Ising model on the rectangular lattice, with J₁, J₂, J₃, J₄, J₆ and h

The infinite rectangular lattice consists of the integer points (x, y), with metric R² = x² + 2y². Each site has a spin σ = ±1, and H = Σ J σᵢσⱼ − Σ h σᵢ, counting each pair once, with couplings labelled by symmetry class.

class | R² | example | pairs per site
1 | 1 | (0,0) to (1,0) | 1
2 | 2 | (0,0) to (0,1) | 1
3 | 3 | (0,0) to (1,1) | 2
4 | 4 | (0,0) to (2,0) | 1
6 | 8 | (0,0) to (0,2) | 1

Bound the ground-state energy per site, E₀, for (J₁, J₂, J₃, J₄, J₆, h) = (10, 3, −1, 4, −2, 24), (3, 1, 3, 2, −1, 15), (−10, −3, 10, 10, 6, 52), (4, 2, 3, 3, 3, 1), (3, 1, 1, 1, −1, 13), (−20, 10, −8, 11, 15, 25), (3, −1, −1, 1, 1, 4), (20, −13, −8, 9, 4, 1) and (−3, 3, −1, −3, 3, 3).

With spatial averages M = ⟨σ⟩ and C = ⟨σᵢσⱼ⟩, the energy per site is E = J₁C₁ + J₂C₂ + 2J₃C₃ + J₄C₄ + J₆C₆ − hM. An inequality that holds in every state of a small cluster can be averaged over all the cluster's symmetry images. That makes it a linear constraint on these moments in any configuration, periodic or not. Below, a, b, c, … are the values on a cluster's sites, in order, and brackets give the classes of their pairs. Each step adds a constraint that the last optimum violates, and minimizes E again. The steps were picked from a wider search, with the final certificate known.

For (10, 3, −1, 4, −2, 24), E = −24M + 10C₁ + 3C₂ − 2C₃ + 4C₄ − 2C₆. Term by term, E ≥ −45 at the moments (M, C₁, C₂, C₃, C₄, C₆) = (1, −1, −1, 1, −1, 1).
On the pair a (0,0), b (1,0) [in class 1], L₁ = ⟨(1−a)(1−b)⟩ = 1 − 2M + C₁ ≥ 0. It was −2 at the last optimum; now linear programming gives E ≥ −25 at (1, 1, −1, 1, −1, 1).
On (0,0), (2,0) [in class 4], L₂ = ⟨(1−a)(1−b)⟩ = 1 − 2M + C₄ ≥ 0. It was −2; now E ≥ −21 at (0, −1, −1, 1, −1, 1).
On the triangle a (0,0), b (2,0), c (1,1) [ac, bc in class 3; ab in 4], ⟨(a+b−c)²⟩ = 3 − 4C₃ + 2C₄ ≥ 1, as the sum is odd, so L₃ = 1 − 2C₃ + C₄ ≥ 0. It was −2; now E ≥ −19 at (0, −1, −1, 0, −1, 1).
On (0,0), (1,0), (2,0) [ab, bc in 1; ac in 4], (a+b+c)² ≥ 1 gives L₄ = 1 + 2C₁ + C₄ ≥ 0. It was −2; now E ≥ −55/3 at (1/3, −1/3, −1, 1/3, −1/3, 1).
On (0,0), (0,1) [in class 2], L₅ = ⟨(1−a)(1−b)⟩ = 1 − 2M + C₂ ≥ 0. It was −2/3; now E ≥ −49/3 at (1/3, −1/3, −1/3, 1/3, −1/3, 1).
The certificate is E + 49/3 = (22/3)L₁ + (5/3)L₂ + L₃ + (4/3)L₄ + 3L₅ + 2(1 − C₆), in which no term is negative. From above, a search of periodic cells suggests σ = −1 only where 2x + 3y ≡ 0, 1 mod 6 (6-site cell). Per cell 4 of 6, 4 of 6, 4 of 12, 4 of 6 and 0 of 6 pairs are antiparallel, which matches the optimum, so E₀ = −49/3.
Relative to the ordering energy (a uniformly random configuration’s energy minus this one’s), 49/3, the gap went 176%, 53%, 29%, 16%, 12%, 0, and dropping one constraint reopens it to 90% (L₁), 10% (L₂), 8.2% (L₃), 16% (L₄) or 12% (L₅). For general couplings the multipliers are (J₁ − 2J₂ − 2J₃ − 2J₄ + h)/3 on L₁, (4J₃ + 4J₄ + h − 2J₁ − 2J₂)/6 on L₂, −J₃ on L₃, (2J₁ + 2J₂ + 2J₃ + 2J₄ − h)/6 on L₄, J₂ on L₅ and −J₆ on (1 − C₆). Varying J₆ alone, the proof holds for J₆ ≤ 0. Above 0 the structure is beaten by σ = −1 only where x − y ≡ 0 mod 3 (3-site cell), with moments (1/3, −1/3, −1/3, 1/3, −1/3, −1/3).

For (3, 1, 3, 2, −1, 15), E = −15M + 3C₁ + C₂ + 6C₃ + 2C₄ − C₆. With L₁ to L₅, E ≥ −16 at (1, 1, 1, −1, 1, 1).
On (0,0), (1,1) [in class 3], L₆ = ⟨(1−a)(1−b)⟩ = 1 − 2M + C₃ ≥ 0. It was −2; now E ≥ −10 at (1/3, −1/3, −1/3, −1/3, −1/3, 1).
On a (−1,0), b (0,0), c (1,0), d (0,1) [ab, bc in 1; bd in 2; ad, cd in 3; ac in 4], ⟨(a+b+c+d−1)²⟩ = 5 − 8M + 4C₁ + 2C₂ + 4C₃ + 2C₄ ≥ 1, so L₇ = 2 − 4M + 2C₁ + C₂ + 2C₃ + C₄ ≥ 0. It was −4/3; now E ≥ −26/3 at (1/3, −1/3, 1, −1/3, −1/3, 1).
The certificate is E + 26/3 = (2/3)L₁ + (5/6)L₂ + (11/3)L₆ + (7/6)L₇ + (1/6)(1 − C₂) + (1 − C₆). Take σ = −1 only where x ≡ 0 mod 3 (3-site cell). Per cell 2 of 3, 0 of 3, 4 of 6, 2 of 3 and 0 of 3 pairs are antiparallel, which matches the optimum, so E₀ = −26/3.
Relative to the ordering energy, 26/3, the gap went 85%, 15%, 0, and dropping one constraint reopens it to 15% (L₁), 9.6% (L₂), 85% (L₆) or 15% (L₇). As C₃ = −1/3 − (2/3)L₁ − (1/3)L₂ + (1/3)L₆ + (1/3)L₇ + (1/3)(1 − C₂), any configuration within ε of E₀ has −1/3 − ε ≤ C₃ ≤ −1/3 + 2ε.

For (−10, −3, 10, 10, 6, 52), E = −52M − 10C₁ − 3C₂ + 20C₃ + 10C₄ + 6C₆. With L₁ to L₇, E ≥ −49 at (0, 1, 1, −1, −1, −1).
On the sites of L₄, (a−b+c)² ≥ 1 gives L₈ = 1 − 2C₁ + C₄ ≥ 0. It was −2; now E ≥ −41 at (1, 1, 1, 1, 1, −1).
On (0,0), (0,2) [in class 6], L₉ = ⟨(1−a)(1−b)⟩ = 1 − 2M + C₆ ≥ 0. It was −2; now E ≥ −39 at (0, 0, 1, −1, −1, −1).
On (0,0), (1,1), (0,2) [ab, bc in 3; ac in 6], (a+b+c)² ≥ 1 gives L₁₀ = 1 + 2C₃ + C₆ ≥ 0. It was −2; now E ≥ −107/3 at (1/3, 1/3, 1, −1/3, −1/3, −1/3).
On (0,0), (0,1), (0,2) [ab, bc in 2; ac in 6], (a−b+c)² ≥ 1 gives L₁₁ = 1 − 2C₂ + C₆ ≥ 0. It was −4/3; now E ≥ −101/3 at (1/3, 1/3, 1/3, −1/3, −1/3, −1/3).
On the sites of L₇, ⟨(a−b+c+d−1)²⟩ = 5 − 4M − 4C₁ − 2C₂ + 4C₃ + 2C₄ ≥ 1, so L₁₂ = 2 − 2M − 2C₁ − C₂ + 2C₃ + C₄ ≥ 0. It was −2/3; now E ≥ −95/3 at (1/3, 1/3, −1/3, −1/3, −1/3, −1/3).
On the rhombus a (0,−1), b (−1,0), c (1,0), d (0,1) [ab, ac, bd, cd in 3; bc in 4; ad in 6], ⟨(a+b+c+d−1)²⟩ = 5 − 8M + 8C₃ + 2C₄ + 2C₆ ≥ 1, so L₁₃ = 2 − 4M + 4C₃ + C₄ + C₆ ≥ 0. It was −4/3; now E ≥ −31 at (1/2, 1/2, 0, 0, 0, 0).
The certificate is E + 31 = (9/2)L₂ + 12L₆ + 2L₈ + (11/2)L₉ + 3L₁₂ + (1/2)L₁₃. Take σ = −1 only at (0,0), (1,2), with periods (2,2), (2,−2) (8-site cell). Per cell 2 of 8, 4 of 8, 8 of 16, 4 of 8 and 4 of 8 pairs are antiparallel, which matches the optimum, so E₀ = −31.
Relative to the ordering energy, 31, the gap went 58%, 32%, 26%, 15%, 8.6%, 2.2%, 0, and dropping one constraint reopens it to 12% (L₂), 8.6% (L₆), 14% (L₉), 4.8% (L₁₂) or 2.2% (L₁₃). Dropping just L₈ costs nothing. The simpler choice of σ = +1 everywhere has moments (1, 1, 1, 1, 1, 1), so the certificate's nonzero term is L₁₃ = 4, and it lies (1/2)·4 = 2 above the lower bound.

For (4, 2, 3, 3, 3, 1), E = −M + 4C₁ + 2C₂ + 6C₃ + 3C₄ + 3C₆. With L₁ to L₁₃, E ≥ −8 at (0, 0, −1, 0, −1, −1).
On the sites of L₁₁, (a+b+c)² ≥ 1 gives L₁₄ = 1 + 2C₂ + C₆ ≥ 0. It was −2; now E ≥ −15/2 at (−1/2, 0, −1, −1, −1, 1).
On the sites of L₃, (a+b+c)² ≥ 1 gives L₁₅ = 1 + 2C₃ + C₄ ≥ 0. It was −2; now E ≥ −6 at (0, −1/3, −1/3, −1/3, −1/3, −1/3).
The certificate is E + 6 = 2L₄ + (7/4)L₁₀ + (1/4)L₁₃ + L₁₄ + (3/4)L₁₅. Take σ = −1 only where x − y ≡ 0, 1 mod 4 (4-site cell). Per cell 2 of 4, 2 of 4, 4 of 8, 4 of 4 and 4 of 4 pairs are antiparallel, and the moments are (0, 0, 0, 0, −1, −1), so E₀ = −6.
Relative to the ordering energy, 6, the gap went 33%, 25%, 0, and dropping one constraint reopens it to 63% (L₄), 58% (L₁₀), 2.4% (L₁₃), 33% (L₁₄) or 25% (L₁₅). The simpler choice of σ = −1 only where x − y ≡ 0 mod 3 (3-site cell) has moments (1/3, −1/3, −1/3, 1/3, −1/3, −1/3), so the certificate's nonzero terms are L₁₀ = 4/3, L₁₃ = 4/3 and L₁₅ = 4/3, and it lies (7/4)·(4/3) + (1/4)·(4/3) + (3/4)·(4/3) = 11/3 above the lower bound.

For (3, 1, 1, 1, −1, 13), E = −13M + 3C₁ + C₂ + 2C₃ + C₄ − C₆. With L₁ to L₁₅, E ≥ −15/2 at (1/2, 0, 0, 0, 0, 1).
The certificate is E + 15/2 = (11/4)L₁ + (7/8)L₂ + (7/8)L₅ + (7/4)L₆ + (1/8)L₇ + (1 − C₆). Take σ = −1 only where x + 2y ≡ 0 mod 4 (4-site cell). Per cell 2 of 4, 2 of 4, 4 of 8, 2 of 4 and 0 of 4 pairs are antiparallel, which matches the optimum, so E₀ = −15/2.
Relative to the ordering energy, 15/2, dropping one constraint reopens the gap to 73% (L₁), 9.3% (L₂), 20% (L₅), 9.3% (L₆) or 2.2% (L₇). For general couplings the multipliers are (2J₁ − 2J₂ − 4J₃ − 2J₄ + h)/4 on L₁, (6J₄ + h − 2J₁ − 2J₂ − 4J₃)/8 on L₂, (6J₂ + h − 2J₁ − 4J₃ − 2J₄)/8 on L₅, (4J₃ + h − 2J₁ − 2J₂ − 2J₄)/4 on L₆, (2J₁ + 2J₂ + 4J₃ + 2J₄ − h)/8 on L₇ and −J₆ on (1 − C₆). Varying h alone, the proof holds for 6 ≤ h ≤ 14. Below 6 the structure is beaten by σ = −1 only where x ≡ 0 mod 2 (2-site cell), with moments (0, −1, 1, −1, 1, 1). Above 14 it is beaten by σ = +1 everywhere, with moments (1, 1, 1, 1, 1, 1).

For (−20, 10, −8, 11, 15, 25), E = −25M − 20C₁ + 10C₂ − 16C₃ + 11C₄ + 15C₆. With L₁ to L₁₅, E ≥ −125/3 at (1/3, 1, −1/3, 1, 1, −1/3).
On the sites of L₁₀, (a−b+c)² ≥ 1 gives L₁₆ = 1 − 2C₃ + C₆ ≥ 0. It was −4/3; now E ≥ −97/3 at (1/3, 1/3, −1/3, 1/3, −1/3, −1/3).
On a (0,−1), b (0,0), c (1,0), d (0,1) [bc in 1; ab, bd in 2; ac, cd in 3; ad in 6], ⟨(a+b−c+d−1)²⟩ = 5 − 4M − 2C₁ + 4C₂ − 4C₃ + 2C₆ ≥ 1, so L₁₇ = 2 − 2M − C₁ + 2C₂ − 2C₃ + C₆ ≥ 0. It was −2/3; now E ≥ −149/5 at (1/5, 1/5, −1/5, 1/5, −3/5, −3/5).
On a (0,−1), b (−1,0), c (0,0), d (1,0), e (0,1) [bc, cd in 1; ac, ce in 2; ab, ad, be, de in 3; bd in 4; ae in 6], ⟨(a−b+c−d+e)²⟩ = 5 − 4C₁ + 4C₂ − 8C₃ + 2C₄ + 2C₆ ≥ 1, so L₁₈ = 2 − 2C₁ + 2C₂ − 4C₃ + C₄ + C₆ ≥ 0. It was −4/5; now E ≥ −27 at (1/3, 1/3, −1/3, 0, −1/3, −1/3).
The certificate is E + 27 = (1/2)L₂ + L₅ + (11/2)L₈ + 10L₉ + (1/2)L₁₃ + (9/2)L₁₈. Take σ = −1 only where x − 2y ≡ 0, 1 mod 6 (6-site cell). Per cell 2 of 6, 4 of 6, 6 of 12, 4 of 6 and 4 of 6 pairs are antiparallel, which matches the optimum, so E₀ = −27.
Relative to the ordering energy, 27, the gap went 54%, 20%, 10%, 0, and dropping one constraint reopens it to 1.1% (L₂), 8.5% (L₈), 20% (L₉) or 10% (L₁₈). Dropping just L₅ or L₁₃ costs nothing. As C₂ = −1/3 − (1/3)L₂ + (1/3)L₅ − (1/3)L₈ − (2/3)L₉ + (1/3)L₁₃ + (1/3)L₁₈, any configuration within ε of E₀ has −1/3 − (2/3)ε ≤ C₂ ≤ −1/3 + (2/3)ε.

For (3, −1, −1, 1, 1, 4), E = −4M + 3C₁ − C₂ − 2C₃ + C₄ + C₆. With L₁ to L₁₈, E ≥ −4 at (1/3, −1/3, 1/3, 1/3, −1/3, −1/3).
On the sites of L₇, ⟨(a+b+c−d−1)²⟩ = 5 − 4M + 4C₁ − 2C₂ − 4C₃ + 2C₄ ≥ 1, so L₁₉ = 2 − 2M + 2C₁ − C₂ − 2C₃ + C₄ ≥ 0. It was −2/3; now E ≥ −18/5 at (1/5, −3/5, 1/5, 1/5, 1/5, −3/5).
On the sites of L₁₈, ⟨(b+c+d−a−e)²⟩ = 5 + 4C₁ − 4C₂ − 8C₃ + 2C₄ + 2C₆ ≥ 1, so L₂₀ = 2 + 2C₁ − 2C₂ − 4C₃ + C₄ + C₆ ≥ 0. It was −4/5; now E ≥ −10/3 at (1/3, −1/3, 1/3, 0, −1/3, −1/3).
The certificate is E + 10/3 = (4/3)L₁ + (1/6)L₂ + (1/3)L₄ + (1/2)L₉ + (1/2)L₂₀. Take σ = −1 only where x − y ≡ 0 mod 3 (3-site cell). Per cell 2 of 3, 2 of 3, 2 of 6, 2 of 3 and 2 of 3 pairs are antiparallel, and the moments are (1/3, −1/3, −1/3, 1/3, −1/3, −1/3), so E₀ = −10/3.
Relative to the ordering energy, 10/3, the gap went 20%, 8.0%, 0, and dropping one constraint reopens it to 20% (L₁), 5.0% (L₉) or 8.0% (L₂₀). Dropping just L₂ or L₄ costs nothing. The simpler choice of σ = +1 everywhere has moments (1, 1, 1, 1, 1, 1), so the certificate's nonzero term is L₄ = 4, and it lies (1/3)·4 = 4/3 above the lower bound.

For (20, −13, −8, 9, 4, 1), E = −M + 20C₁ − 13C₂ − 16C₃ + 9C₄ + 4C₆. With L₁ to L₂₀, E ≥ −20 at (0, −1, 1, 0, 1, 1).
On (0,0), (1,0), (0,1) [ab in 1; ac in 2; bc in 3], (a+b−c)² ≥ 1 gives L₂₁ = 1 + C₁ − C₂ − C₃ ≥ 0. It was −1; now E ≥ −18 at (0, 0, 1, 0, −1, 1).
The certificate is E + 18 = (1/2)L₂ + (21/4)L₄ + (3/4)L₁₁ + (13/4)L₂₀ + 3L₂₁ + 2(1 − C₂). Take σ = −1 only where x ≡ 0, 1 mod 4 (4-site cell). Per cell 2 of 4, 0 of 4, 4 of 8, 4 of 4 and 0 of 4 pairs are antiparallel, which matches the optimum, so E₀ = −18.
Relative to the ordering energy, 18, the gap went 11%, 0, and dropping one constraint reopens it to 36% (L₄), 3.7% (L₁₁), 15% (L₂₀) or 11% (L₂₁). Dropping just L₂ costs nothing. For general couplings the multipliers are h/2 on L₂, (J₁ + 2J₃ + 2J₄ − h)/4 on L₄, (J₁ + 2J₃ − 2J₄ + 4J₆ + h)/4 on L₁₁, (2J₄ − J₁ − 2J₃ − h)/4 on L₂₀, J₁ − 2J₄ + h on L₂₁ and 2J₄ − J₁ − J₂ − 2J₆ − h on (1 − C₂). Varying h alone, the proof holds for 0 ≤ h ≤ 3.

For (−3, 3, −1, −3, 3, 3), E = −3M − 3C₁ + 3C₂ − 2C₃ − 3C₄ + 3C₆. With L₁ to L₂₁, E ≥ −9 at (0, 1, 0, 0, 1, −1).
The certificate is E + 9 = (1/2)L₁₀ + (3/2)L₁₇ + (3/2)(1 − C₁) + 3(1 − C₄) + (1 + C₆). Take σ = −1 only where y ≡ 0, 1 mod 4 (4-site cell). Per cell 0 of 4, 2 of 4, 4 of 8, 0 of 4 and 4 of 4 pairs are antiparallel, which matches the optimum, so E₀ = −9.
For general couplings the multipliers are (h − J₂)/2 on L₉, (J₂ + 2J₃)/2 on L₁₀, J₂/2 on L₁₇, (−2J₁ − J₂)/2 on (1 − C₁), −J₄ on (1 − C₄) and (2J₆ − J₂ − 2J₃ − h)/2 on (1 + C₆). Varying h alone, the proof holds for 3 ≤ h ≤ 5. Above 5 the structure is beaten by σ = −1 only where y ≡ 0 mod 3 (3-site cell), with moments (1/3, 1, −1/3, −1/3, 1, −1/3).

The searches whose results were kept took 0.4 s.